Two-sided bounds on the π ionization energies of 2-furoic acid

2-Furoic acid, C₅H₄O₃, has the SMILES OC(=O)c1ccco1, whose order numbers its heavy atoms. It is held planar, with these (y, z) in Å: O1 (1.00, 2.32), C2 (−0.24, 1.76), O3 (−1.26, 2.41), C4 (−0.16, 0.30), C5 (0.90, −0.58), C6 (0.33, −1.88), C7 (−1.03, −1.70), O8 (−1.34, −0.39), H on O1 (0.86, 3.28). The other hydrogens lie on the outer bisectors, with C–H = 1.09 Å. Ĥ is the Coulomb Hamiltonian of 10 π electrons (48 more are frozen) in 8 orbitals: π₁² π₂² π₃² π₄² π₅² of Hartree–Fock (RHF) in cc-pVDZ, and the 3 virtual π combinations closest to the STO-3G space. Its rounded integrals define a finite-basis problem, not the continuum one. Energies are in eV, with totals counted from E(RHF) = −416.276 Eh. The Fock levels are π₁ −18.07 (44% on O8), π₂ −16.80 (43% on O1), π₃ −13.14 (49% on O3), π₄ −11.26, π₅ −9.15 (36% on C4), π₆ 4.49, π₇ 8.05 (34% on C6) and π₈ 10.30 (27% on C4). Percentages are uncertified weights of orbitals on atoms and, below, of vectors in excitations i → a of the RHF determinant (only the largest are listed).

ψ is the lowest of 1176 ¹A′ states (in Cs). Bound the vertical ionization energies I₁ ≤ I₂ ≤ …, counted within each symmetry, to ²A″ states of C₅H₄O₃⁺ in the same orbitals, with trial spaces of up to n + 1 holes and n particles (1h, 2h1p, …) and sharp floors under higher levels. Bounds are rounded outwards. Widths are taken from the printed bounds; other table entries, intermediate steps and diagnostics use unrounded values.

As exceptions, the intervals for I + ε and comparisons between bounds come from the printed numbers. In the tables, the Ritz value θ₁ is an upper bound, and so is rounded up.

A converged Temple bound fixes ψ's energy at −1.9298. Counted from there, Ritz values θ_j are upper bounds on I_j. Let W be the Gram matrix of their residuals, with W₁₁ = σ₁². Let β_m be level m + 1, rounded down after an untimed diagonalization and proved by a Cholesky factorization, so that I_(m+1) ≥ β_m. If θ_m < β_m, the eigenvalues of the m×m matrix θ_j δ_jk − W_jk/√((β_m − θ_j)(β_m − θ_k)) are lower bounds on I₁ to I_m (Lehmann; Temple for m = 1).

²A″ has 2352 states, beginning with 89% π₅ hole, 86% π₄ hole, 79% π₃ hole and 36% π₅² → π₆, and β₁ = 10.73, β₂ = 12.06 and β₃ = 14.61. The bare π₅ hole has θ = 9.149 + 1.930, and 23% of its variance is from 2h1p terms; its largest part is 4.7% π₄² π₅ → π₇². At 3h2p, θ₁ = 9.178, θ₂ = 10.884, W₁₁ = 4.118, W₂₂ = 5.658 and |W₁₂| = 0.009529. Temple gives I₁ ≥ 9.178 − 4.118/(10.73 − 9.178) ≈ 6.52. For m = 2 the diagonal is 9.178 − 4.118/2.882 = 7.75 and 10.884 − 5.658/1.176 = 6.07, and the coupling 0.009529/√(2.882×1.176) = 0.00518, so I₁ ≥ 6.07 and I₂ ≥ 7.74.
space | size | ms | θ₁ | σ₁ | I₁ ≥ (m = 1) | I₁ ≥ (m = 2) | I₁ ≥ (m = 3) | I₂ without β₁ | I₃ without β₂
1h | 5 | 14 | 11.08 | 6.49 | – | – | – | ≤ 13.20 | ≤ 15.08
2h1p | 80 | 13 | 10.44 | 5.91 | −107 | – | −16.17 | [−4.41, 12.33] | [2.08, 13.49]
3h2p | 470 | 26 | 9.18 | 2.03 | 6.52 | 6.07 | 8.39 | [9.16, 10.89] | [9.37, 12.27]
4h3p | 1280 | 260 | 9.12 | 1.35 | 7.98 | 8.49 | 8.77 | [10.10, 10.80] | [11.18, 12.12]
5h4p | 2027 | 1600 | 9.077 | 0.272 | 9.031 | 9.051 | 9.062 | [10.712, 10.742] | [12.005, 12.063]
6h5p | 2312 | 1700 | 9.0754 | 0.0989 | 9.0694 | 9.0720 | 9.0735 | [10.7333, 10.7398] | [12.049, 12.061]
At 3h2p, m = 3 is 3.4 times as tight as Temple.

The best bounds, including those from β, compare with Koopmans' theorem (ε is the Fock level, as rounded) as follows, for the distinct tabulated levels enclosed to within 2 eV:
state | largest part | I | width/I | Koopmans' −ε | I + ε
1 ²A″ | 89% π₅ hole | [9.0735, 9.0754] | 0.021% | 9.15 | [−0.0765, −0.0746]
2 ²A″ | 86% π₄ hole | [10.7333, 10.7398] | 0.061% | 11.26 | [−0.5267, −0.5202]
3 ²A″ | 79% π₃ hole | [12.06, 12.061] | 0.0083% | 13.14 | [−1.080, −1.079]